Enclosing the natural occupation numbers of BN⁻

BN⁻ has a bond of 1.27 Å, with z pointing from B to N. Ĥ is the Coulomb Hamiltonian of 9 electrons (4 more are frozen) in 8 orbitals: 3σ² 4σ² 1π⁴ 5σ¹ of Hartree–Fock (ROHF) in aug-cc-pVDZ, and the 3 virtual combinations closest to the STO-3G space. Its rounded integrals define a finite-basis problem, not the continuum one. Energies are in mEh, with totals counted from E(ROHF) = −79.044 Eh. The spin-averaged Fock levels are 3σ −777 (67% on N), 4σ −232 (87% on N), 1π −121 (62% on N), 5σ 34 (95% on B), 2π 597 (63% on B) and 6σ 1241 (60% on B). Percentages are uncertified weights of orbitals on atoms and, below, of vectors in excitations i → a of the ROHF determinant (only the largest are listed).

ψ is the lowest of 616 ²A₁ states (in C₂v), and n₁ ≥ … ≥ n₈ are the eigenvalues of its spin-summed one-electron density matrix. Given sharp floors L under its energy and β under the next level, bound them from the energies E and occupations of trial states φ: configuration interaction with at most a given number of unpaired electrons, the seniority. Bounds are rounded outwards. Widths are taken from the printed bounds; other table entries, intermediate steps and diagnostics use unrounded values.

As an exception, sums of occupations come from their rounded bounds. The margin (±) from Weyl's inequality is rounded up.

The second ²A₁ level (83% 4σ → 5σ), rounded down, is β = 32. A verified Cholesky factorization of Ĥ − β plus a rank-one term proves that only ψ lies below it (this step needs the whole matrix, and is not timed below). A converged Temple bound gives L ≈ −104.7641. By Eckart, the angle between φ and ψ has sin²θ ≤ (E − L)/(β − L). Half of any orbital's occupation is a probability, sin²α, and no measurement separates two states by more than their angle, so α moves by at most θ. By min–max this holds for each n_k.

Seniority 5 lies 0.63809 above L, so θ ≤ arcsin √(0.63809/136.764) ≈ 0.06836. Its n₆ = 0.0613 has α = 0.1760, so ψ's lies between 2 sin²(0.1760 − θ) and 2 sin²(0.1760 + θ), in [0.023, 0.118]. Its n₄ = 1.9420 has α = 1.3997, so ψ's lies between 2 sin²(1.3997 − θ) and 2 sin²(1.3997 + θ), in [1.887, 1.979]. Weyl's inequality with the trace distance gives only n₆ = 0.0613 ± 0.137, which does not even prove it positive. The last column divides by the uncertified true n₆ = 0.0621.
φ | dimension | ms to find φ | E − L | θ ≤ | true θ (uncertified) | n₄ of φ | of ψ | n₆ of φ | of ψ | width/n₆
ROHF | 1 | <0.1 | 105 | 1.07 | 0.30 | 2 | [0.467, 2] | 0 | [0, 1.533] | 25
seniority 1 | 140 | 2 | 59.2 | 0.719 | 0.24 | 1.9599 | [0.851, 2] | 0.0427 | [0, 1.158] | 19
seniority 3 | 380 | 15 | 37.6 | 0.553 | 0.18 | 1.9485 | [1.143, 2] | 0.0554 | [0, 0.869] | 14
seniority 5 | 560 | 33 | 0.638 | 0.0684 | 0.017 | 1.9420 | [1.887, 1.979] | 0.0613 | [0.023, 0.118] | 1.5

With seniority 5's θ ≤ 0.0684:
occupation | φ's natural orbital | in φ | α | in ψ
n₁ | 81% 3σ | 1.9941 | 1.5163 | [1.969, 2]
n₂ | 81% 4σ | 1.9720 | 1.4521 | [1.930, 1.995]
n₃, n₄ | 100% 1π | 1.9420 | 1.3997 | [1.887, 1.979]
n₅ | 100% 5σ | 1.0098 | 0.7903 | [0.873, 1.147]
n₆, n₇ | 100% 2π | 0.0613 | 0.1760 | [0.023, 0.118]
n₈ | 100% 6σ | 0.0174 | 0.0934 | [0.001, 0.052]

The weak occupations, from n₆ on, add up to [0.04, 0.29], while 9 less the others gives [0.00, 0.46]. Between 0.02 and 1.98, a common rule for choosing active orbitals, lie n₃ to n₇, and n₁, n₂ and n₈ remain undecided. Lowering L by 0.1 would widen n₆ to [0.020, 0.122], by 1 to [0.008, 0.159] and by 10 to [0, 0.377].

Varying B–N, with new orbitals, seniority 5 gives:
B–N | E − L | β − L | θ ≤ | n₄ of φ | of ψ | n₆ of φ | of ψ
1.10 Å | 0.309 | 132 | 0.0485 | 1.9568 (1π) | [1.924, 1.981] | 0.0456 (2π) | [0.021, 0.079]
1.27 Å | 0.638 | 137 | 0.0684 | 1.9420 (1π) | [1.887, 1.979] | 0.0613 (2π) | [0.023, 0.118]
1.50 Å | 1.37 | 128 | 0.104 | 1.9222 (1π) | [1.822, 1.983] | 0.0834 (2π) | [0.020, 0.186]
1.70 Å | 3.08 | 103 | 0.174 | 1.9130 (1π) | [1.719, 1.998] | 0.0979 (2π) | [0.004, 0.299]
2.00 Å | 2.43 | 93 | 0.163 | 1.8976 (1π) | [1.709, 1.992] | 0.1195 (2π) | [0.014, 0.318]